Choosing moments to bound the energy of an open chain of 5 sites in the attractive Hubbard model

The five sites have one orbital each, and the four bonds are 1–2–3–4–5. The Hamiltonian is H = −t Σ hᵢⱼ + U Σ nᵢ↑nᵢ↓, where hᵢⱼ = Σσ (c†ᵢσ cⱼσ + h.c.) hops along a bond. Here t = 1 and U = −4, so energies are in units of t.

E₀ is the lowest energy of this finite lattice model with five electrons. Which of 11 families of constraints raise a lower bound on it most cheaply?

Bounds are rounded outwards (lower ones down, upper ones up), and in the table of candidates, shares between 1.5% and 2% are rounded down. Unless stated otherwise, gaps and percentages come from the printed numbers, and those marked ≤ are rounded up.

The one-electron levels are ±1.732, ±1 and 0, so five free electrons leave an open shell, with one in the orbital at 0, at a total of −5.46. With the interaction, the best determinant found gives E₀ ≤ −10.697221, and a numerical eigenvector of spin 1/2 over 100 determinants gives E₀ ≤ −11.423450. Their difference, 0.726229, serves as the correlation energy.

A ground state chosen with total Sᶻ = ½ makes the matrix ⟨A†B⟩ positive semidefinite for A, B in any list of operators, and has ⟨A†(Σnᵢ − 5)⟩ = ⟨A†(Sᶻ − ½)⟩ = 0, so the least ⟨H⟩ under these conditions is a lower bound. The first list has 1, cᵢσ, nᵢ, nᵢ↑nᵢ↓, cᵢ↑cᵢ↓, the spins Sᵢ and their adjoints. Operators that lead to an impossible sector are set to annihilate the state. Averaging over particle–hole conjugation and the symmetry (1↔5, 2↔4) leaves 52 unknown moments, and the bound is −13.464103, which up to rounding is the free value plus U for two pairs. No state has the optimal moments found. They make site 2 empty, single and double with probabilities p₀ = 0.4999, p₁ = 0.0002 and p₂ = 0.4999, for which Cauchy–Schwarz limits √(⟨h₁₂⟩² + ⟨h₂₃⟩²) to √(8p₁)(√p₀ + √p₂) = 0.06, yet they have √(1.577² + 1.155²) = 1.95.

At site 2 the equations of motion are
  [c₂↑, H] = −c₁↑ − c₃↑ − 4n₂↓c₂↑,
  [n₂↓c₂↑, H] = −4n₂↓c₂↑ − (n₂↓c₁↑ − S⁻₂c₁↓ + c†₁↓c₂↑c₂↓) − (n₂↓c₃↑ − S⁻₂c₃↓ + c†₃↓c₂↑c₂↓).
They suggest some of these 11 candidates, each taken together with adjoints, spin-rotated images and i ↔ j:
- Hubbard operators: nᵢ↓cᵢ↑ on the 5 sites
- bond hops: c†ᵢσ cⱼσ′ on the 4 bonds
- bond pairs: cᵢσ cⱼσ′ on the 4 bonds
- spin-dressed electrons: Sᶻᵢcⱼ↑ + S⁻ᵢcⱼ↓ on the 4 bonds
- pair-dressed holes: c†ⱼ↓cᵢ↑cᵢ↓ on the 4 bonds
- spin-3/2 operators: S⁺ᵢcⱼ↓ on the 4 bonds
- distant spin dressings: Sᶻᵢcₖ↑ + S⁻ᵢcₖ↓ on the 3 pairs i, k two bonds apart
- distant charge dressings: nᵢcₖ↑ on the 3 pairs i, k two bonds apart
- three-site density matrices: ρ ⪰ 0 on the 3 connected triples
- four-site density matrices: ρ ⪰ 0 on the 2 connected sets of four
- stationarity conditions: ⟨[H, A†B]⟩ = 0, true of any eigenstate, for A and B of the form cᵢ↑ or nᵢ↓cᵢ↑

Each round tries every candidate left. The table gives the share of the remaining gap that it closes, and in brackets the moments that it adds. Of those that close at least 2% and a third of the round's largest share, the best per added moment is kept. A row ends when its family is kept. We stop after four rounds. Figures for sets whose bounds aren't printed use unrounded values.

candidate | round 1 | round 2 | round 3 | round 4
Hubbard operators | 78% (16)
bond hops | 84% (48) | 46% (44) | 23% (40) | 0% (24)
bond pairs | 0% (22) | 0% (18) | 24% (13) | 0% (9)
spin-dressed electrons | 62% (34) | 34% (40) | 29% (56) | 28% (31)
pair-dressed holes | 0% (28) | 54% (36)
spin-3/2 operators | 1% (48) | 13% (54) | 6% (67) | 23% (38)
distant spin dressings | 1.7% (21) | 17% (25) | 5% (41) | 4% (29)
distant charge dressings | 0% (21) | 24% (25) | 16% (36) | 14% (27)
three-site density matrices | 98% (150) | 92% (139) | 91% (122)
four-site density matrices | >99.9% (1230) | >99.9% (1216) | >99.9% (1187) | >99.9% (1065)
stationarity conditions | 0% (18) | 7% (12) | 3% (12) | 1% (7)

round | added | moments | largest block | seconds for the kept set | E₀ ≥ | gap/correlation energy
1 | Hubbard operators | 68 | 6 | 0.04 | −11.870033 | 61%
2 | pair-dressed holes | 104 | 10 | 0.07 | −11.628047 | 28%
3 | three-site density matrices | 226 | 10 | 0.3 | −11.441364 | 2.5%
4 | four-site density matrices | 1291 | 36 | 6.4 | −11.423451 | ≤0.01%

The pair-dressed holes work together with the Hubbard operators: they raise the bound by under 0.001 in round 1, but by 0.241986 in round 2. Once the Hubbard operators are in, the gain from four-site density matrices falls from 2.041 to 0.447.

Here are some uncertified moments of the optima found, beside the symmetry-averaged trial state's. Spin correlations are left out where the energy needn't fix them yet.

moment | round 1 | round 2 | round 4 | trial state
⟨n₁↑n₁↓⟩ | 0.400 | 0.379 | 0.370 | 0.370
⟨n₂↑n₂↓⟩ | 0.336 | 0.344 | 0.341 | 0.341
⟨n₃↑n₃↓⟩ | 0.377 | 0.329 | 0.302 | 0.302
⟨h₁₂⟩ | 1.238 | 1.204 | 1.257 | 1.257
⟨h₂₃⟩ | 1.000 | 1.060 | 1.008 | 1.008
⟨S₁·S₂⟩ | – | – | −0.074 | −0.074
⟨S₂·S₃⟩ | – | – | −0.045 | −0.045

The mean occupations per one-electron orbital, each rounded on its own, are:

level | round 1 | round 2 | round 4 | trial state
−1.732 | 1.888 | 1.895 | 1.858 | 1.858
−1.000 | 1.701 | 1.714 | 1.779 | 1.779
0.000 | 1.000 | 1.000 | 1.000 | 1.000
1.000 | 0.299 | 0.286 | 0.221 | 0.221
1.732 | 0.112 | 0.105 | 0.142 | 0.142

With the multipliers checked in interval arithmetic, the families kept give −11.423451 ≤ E₀ ≤ −11.423450. For other values of U, here is the bracket with the first list and Hubbard operators, and the share of it that one more family closes.

U | −8 | −2 | 1 | 2 | 4 | 8 | 16
E₀ ≤ | −18.725 | −8.166 | −4.402 | −3.554 | −2.417 | −1.382 | −0.721
E₀ ≥ | −19.491 | −8.326 | −4.447 | −3.688 | −2.663 | −1.613 | −0.861
bond hops | 41% | 40% | 36% | 38% | 31% | 20% | 13%
bond pairs | 0% | 0% | 0% | 0% | 0% | <0.1% | <0.1%
spin-dressed electrons | 44% | 36% | 65% | 70% | 70% | 70% | 68%
pair-dressed holes | 54% | 47% | 39% | 34% | 24% | 15% | 8%
spin-3/2 operators | 35% | 7% | 10% | 9% | 7% | 4% | 3%
distant spin dressings | 12% | 20% | 39% | 39% | 33% | 21% | 9%
distant charge dressings | 18% | 29% | 22% | 14% | 6% | 1% | 0.1%
three-site density matrices | 96% | 87% | 68% | 77% | 86% | 91% | 93%
four-site density matrices | >99.9% | >99.9% | >99.9% | >99.9% | >99.9% | >99.9% | >99.9%
stationarity conditions | 2% | 3% | 1% | 1% | 1% | 0.4% | 1%